A one-dimensional mixture of two Bose gases and one Fermi gas with contact repulsion

Spinless particles fill an infinite line, with ħ = 1, total density 1 and pair potentials λc δ(x − x′). We bound the ground-state energy per particle, E, at λ = 0.02, 0.1, 1 and 5.

Species | Density | Mass | c with A | c with B | c with C
A (boson) | 0.7 | 1 | 6 | 2 | 0
B (boson) | 0.1 | 1 | 2 | 3 | 1
C (fermion) | 0.2 | 1 | 0 | 1 | –

Bounds on E and e(γ) are rounded outwards (lower ones down, upper ones up). Gaps come from the printed numbers.

A Lieb–Liniger gas of density n, inverse mass μ and coupling g has the energy density μn³e(γ)/2, with γ = g/(μn). Here e rises from γ at weak coupling to π²/3, and is enclosed from its integral equation, at the unrounded γ. The lowest state of any symmetry is bosonic, so this is a lower bound for any set of species that share μ and g. Split H into such pieces, where the μ's of those that hold a species add to at most its 1/mass, and the g's of those that hold a pair to at most its λc. The pieces' energies add to a lower bound. Like fermions never meet, so their coupling counts as ∞.

λ | Piece | n | μ | g | γ | e(γ) ≥ | Energy
0.02 | AB | 0.8 | 0.38 | 0.04 | 0.132 | 0.11244 | 0.010938
0.02 | BC | 0.3 | 0.013 | 0.02 | 5.13 | 1.7897 | 0.000314
0.02 | A | 0.7 | 0.62 | 0.08 | 0.184 | 0.15293 | 0.016261
0.02 | C | 0.2 | 0.987 | ∞ | ∞ | 3.2898 | 0.012988
So E ≥ 0.04050.
0.1 | AB | 0.8 | 0.37 | 0.2 | 0.676 | 0.4691 | 0.04443
0.1 | BC | 0.3 | 0.063 | 0.1 | 5.29 | 1.815 | 0.00154
0.1 | A | 0.7 | 0.63 | 0.4 | 0.907 | 0.5927 | 0.06404
0.1 | C | 0.2 | 0.937 | ∞ | ∞ | 3.289 | 0.01233
So E ≥ 0.1223.
1 | AB | 0.8 | 0.42 | 2 | 5.95 | 1.912 | 0.2056
1 | BC | 0.3 | 0.58 | 1 | 5.75 | 1.883 | 0.0147
1 | A | 0.7 | 0.58 | 4 | 9.85 | 2.300 | 0.2288
1 | C | 0.2 | 0.42 | ∞ | ∞ | 3.289 | 0.0055
So E ≥ 0.454.
5 | AB | 0.8 | 0.72 | 10 | 17.4 | 2.6527 | 0.4889
5 | BC | 0.3 | 0.28 | 5 | 59.5 | 3.0797 | 0.0116
5 | A | 0.7 | 0.28 | 20 | 102 | 3.1646 | 0.1520
5 | C | 0.2 | 0.72 | ∞ | ∞ | 3.2898 | 0.0095
So E ≥ 0.662.

From above, a group of species shares one Lieb–Liniger wavefunction, with μ averaged over its particles and g over its pairs. Groups that overlap are independent, and add the mean field λc n n′ for each two of their species. Separate domains divide the line; n is then the density inside one, and its energy is weighted by its share.

λ | Group | Domain (share) | n | μ | g | γ | e(γ) ≤ | Energy
0.02 | A | 1 (1) | 0.7 | 1 | 0.12 | 0.171 | 0.14321 | 0.024561
0.02 | B | 1 (1) | 0.1 | 1 | 0.06 | 0.600 | 0.42582 | 0.000213
0.02 | C | 1 (1) | 0.2 | 1 | ∞ | ∞ | 3.2899 | 0.013160
Mean field adds 0.003200, so E ≤ 0.04114.
0.1 | A | 1 (1) | 0.7 | 1 | 0.6 | 0.857 | 0.5673 | 0.09729
0.1 | B | 1 (1) | 0.1 | 1 | 0.3 | 3.00 | 1.353 | 0.00068
0.1 | C | 1 (1) | 0.2 | 1 | ∞ | ∞ | 3.290 | 0.01316
Mean field adds 0.01600, so E ≤ 0.1272.
1 | A | 1 (0.9) | 7/9 | 1 | 6 | 7.71 | 2.119 | 0.4487
1 | C | 1 (0.9) | 2/9 | 1 | ∞ | ∞ | 3.290 | 0.0162
1 | B | 2 (0.1) | 1 | 1 | 3 | 3.00 | 1.353 | 0.0677
So E ≤ 0.533.
5 | A | 1 (0.88) | 35/44 | 1 | 30 | 37.7 | 2.968 | 0.6573
5 | C | 1 (0.88) | 5/22 | 1 | ∞ | ∞ | 3.290 | 0.0170
5 | B | 2 (0.12) | 5/6 | 1 | 15 | 18.0 | 2.672 | 0.0928
So E ≤ 0.768.

Method | λ = 0.02 | λ = 0.1 | λ = 1 | λ = 5
E ≥, pieces of one species (0.03 s per λ) | 0.03793 | 0.1111 | 0.391 | 0.529
E ≥, pieces of up to two species (0.04 s) | 0.04050 | 0.1223 | 0.454 | 0.662
E ≥, pieces of up to three species (0.04 s) | 0.04050 | 0.1223 | 0.454 | 0.662
E ≤, all independent | 0.04114 | 0.1272 | 0.552 | 1.330
E ≤, one group | 1.64494 | 1.6450 | 1.645 | 1.645
E ≤, all apart | 0.11449 | 0.3048 | 1.023 | 1.466
E ≤, best grouping | 0.04114 | 0.1272 | 0.533 | 0.768
best gap/upper bound | 1.6% | 3.9% | 15% | 14%